Bose–Hubbard model on the honeycomb bilayer at fixed chemical potential: moment bootstrap

Each site of the infinite honeycomb bilayer (one layer directly above the other) holds any number of bosons, n = b†b. A site has 3 in-plane bonds and 1 interlayer bond.
H = −Σ_in-plane (b_i†b_j + h.c.) − Σ_interlayer (b_i†b_j + h.c.) + 4 Σ n_i(n_i − 1) − 7 Σ n_i.
Bound e, the lowest energy per site over all particle numbers.

Bounds and proved ranges are rounded outwards (lower ends down, upper ends up). Gaps come from the rounded bounds.

For a first lower bound, dropping (b_i − b_j)†(b_i − b_j) ≥ 0 from every bond leaves 4n(n − 1) − 11n on each site. For n = 0, 1, 2, … this convex function starts 0, −11, −14, −9, 4, so e ≥ −14.

Trial states give the upper bounds −10.399 from a mean-field product with ⟨n⟩ = 1.70 and |⟨b⟩| = 1.18; −10.469 from a product of clusters of 4 sites.

The bootstrap works with the moments of a large periodic lattice's ground state, which stays a ground state when averaged over the space group, complex conjugation and the global phase. Let 1 be a neighbour of site 0 across an in-plane bond and 2 be a neighbour across an interlayer bond, and average over the choices. Then
e = −7⟨n⟩ + 4⟨b†²b²⟩ − 3⟨b₀†b₁⟩ − ⟨b₀†b₂⟩.
Minimizing this under constraints that the ground state obeys gives a lower bound. For any operators O, the matrix ⟨O†O′⟩ is positive (positivity), and ⟨[H, O]⟩ = 0 (stationarity). As no O can lower the energy, the matrix G(O, O′) = ½⟨O†[H, O′] + O′†[H, O]⟩ is positive too (stability). For example,
G(b, b) = 7⟨n⟩ − 8⟨b†²b²⟩ + 3⟨b₀†b₁⟩ + ⟨b₀†b₂⟩
G(b†, b†) = −7 + 9⟨n⟩ + 8⟨b†²b²⟩ − 3⟨b₀†b₁⟩ − ⟨b₀†b₂⟩
G(n, n) = 3⟨b₀†b₁⟩ + ⟨b₀†b₂⟩
G(b², b²) = 6⟨b†²b²⟩ − 16⟨b†³b³⟩ + 6⟨b₀†²b₀b₁⟩ + 2⟨b₀†²b₀b₂⟩
G(b†b², b†b²) = −⟨b†²b²⟩ − 17⟨b†³b³⟩ − 8⟨b†⁴b⁴⟩ + 6⟨b₀†²b₀b₁⟩ + 2⟨b₀†²b₀b₂⟩ + 3⟨b₀†³b₀²b₁⟩ + ⟨b₀†³b₀²b₂⟩
G(b†², b†²) = −12 + 72⟨n⟩ + 90⟨b†²b²⟩ + 16⟨b†³b³⟩ − 12⟨b₀†b₁⟩ − 4⟨b₀†b₂⟩ − 6⟨b₀†²b₀b₁⟩ − 2⟨b₀†²b₀b₂⟩
G(b, b†b²) = −⟨b†²b²⟩ − 8⟨b†³b³⟩ + 3⟨b₀†²b₀b₁⟩ + ⟨b₀†²b₀b₂⟩

The first rung is positivity for the operators 1, b₀², b₀³, and b, b† and n on site 0 and its 4 neighbours. Later rungs add stationarity and stability, which grow with the moments in use, and these groups of operators with their adjoints (not counting any that the first rung has):
hops (8 operators): b_i†b_j, n_j on bonds at site 0
far (48 operators): b within three steps
two-step (30 operators): b_i†b_k for two-step paths that contain site 0
cubics (42 operators): b_i, n_i b_i, n_i b_j, b_i†b_j² on the hops' bonds
pairs (17 operators): b_i², b_i b_j there
quartics (25 operators): b_i†²b_i², b_i†²b_i b_j, n_i n_j there
integers: ⟨O†(n₀ − m)(n₀ − m − 1)O′⟩ is positive, for m = 0…3 and O of degree 2 or less
Each dual certificate is checked in interval arithmetic. Its residual is controlled by a priori bounds ⟨b†ᵏbᵏ⟩ ≤ 2.4, 3.3, 3.4, 2.9, … for k = 1, 2, …, which follow from G(bᵏ, bᵏ) ≥ 0.

Each row keeps the earlier constraints. Where there was a choice, the first column shows the gap that each candidate would leave, and the best was taken. Gaps to −10.469 are relative to the size of the best trial state's hopping energy, which is 5.57.
gap if added | added | moments | largest matrix | e ≥ | gap | seconds (other candidates excluded)
– | first rung | 11 | 6 | −14.063 | 65% | 0.02
– | stationarity and stability | 18 | 6 | −14.063 | 65% | 0.03
hops 15%, far 65%, two-step 34%, cubics 22%, pairs 65%, quartics 47%, integers 63% | hops | 74 | 14 | −11.299 | 15% | 0.06
far 15%, two-step 11%, cubics 10%, pairs 11%, quartics 8.9%, integers 15% | quartics | 171 | 39 | −10.966 | 8.9% | 0.1
far 8.9%, two-step 6.3%, cubics 8.1%, pairs 8.9%, integers 8.6% | two-step | 337 | 69 | −10.820 | 6.3% | 0.4
far 6.1%, cubics 5.7%, pairs 6.3%, integers 6.2% | cubics | 505 | 69 | −10.786 | 5.7% | 0.9
far 4.3%, pairs 5.7%, integers 5.5% | far | 857 | 69 | −10.707 | 4.3% | 3
pairs 4.3%, integers 4.2% | integers | 871 | 69 | −10.703 | 4.2% | 4
– | pairs | 871 | 69 | −10.703 | 4.2% | 4
The last rung has 104 stationarity equations. Its gap is 10%* without quartics, 8.7% without stability, 6.0% without cubics, 5.8% without hops, 5.5% without far, 5.4% without two-step, 4.4% without stationarity, 4.3% without integers and still 4.2% without pairs. An asterisk means that the solver stalled short of the optimum, and the entry is the best that was certified with those constraints or some of them.

Some optimal moments of the first and last rungs follow. They are uncertified, and quantities at an optimum use their unrounded values. Extremizing a moment on the last rung, with the energy held below the best trial state's, proves a range for it. A dash marks a first-rung moment that isn't in e, or a range that wasn't calculated.
moment | first rung | last rung | proved range
⟨n⟩ | 1.88 | 1.72 | 1.60 to 1.82
⟨b†²b²⟩ | 1.64 | 1.74 | 1.46 to 2.02
⟨b₀†b₁⟩ | 1.88 | 1.41 | 1.22 to 1.50
⟨b₀†b₂⟩ | 1.875 | 1.417 | –
⟨n₀n₁⟩ | – | 2.867 | –
⟨b†³b³⟩ | – | 0.838 | –
At the last optimum, G(b, b†b²)² ≤ G(b, b) G(b†b², b†b²) reads 0.824² ≤ 3.73 × 2.55. The density is strictly between 1 and 2, which excludes a Mott insulator of integer filling. In all, −10.703 ≤ e ≤ −10.469. Fitted to the last rung's moments, the operator A ≈ b₀ + 0.87n₀b₀ − 0.5 Σ_in-plane b_j − 0.5 Σ_interlayer b_j + 0.093n₀ Σ_in-plane b_j + 0.088n₀ Σ_interlayer b_j − 0.13 Σ_in-plane n_j b_j − 0.19 Σ_interlayer n_j b_j has ⟨A†A⟩ = 0.016 before rounding, against 1.7 for its first term alone, so its square is a nearly tight constraint.

With stationarity, stability, hops, quartics and two-step added, at other chemical potentials:
coefficient of Σ n | e ≥ | trial state's e | ⟨n⟩
−3 | −4.98 | −4.69 | 0.91 to 1.35
−5 | −7.64 | −7.31 | 1.18 to 1.62
−9 | −14.53 | −14.14 | 1.72 to 2.14
−11 | −18.76 | −18.34 | 1.98 to 2.39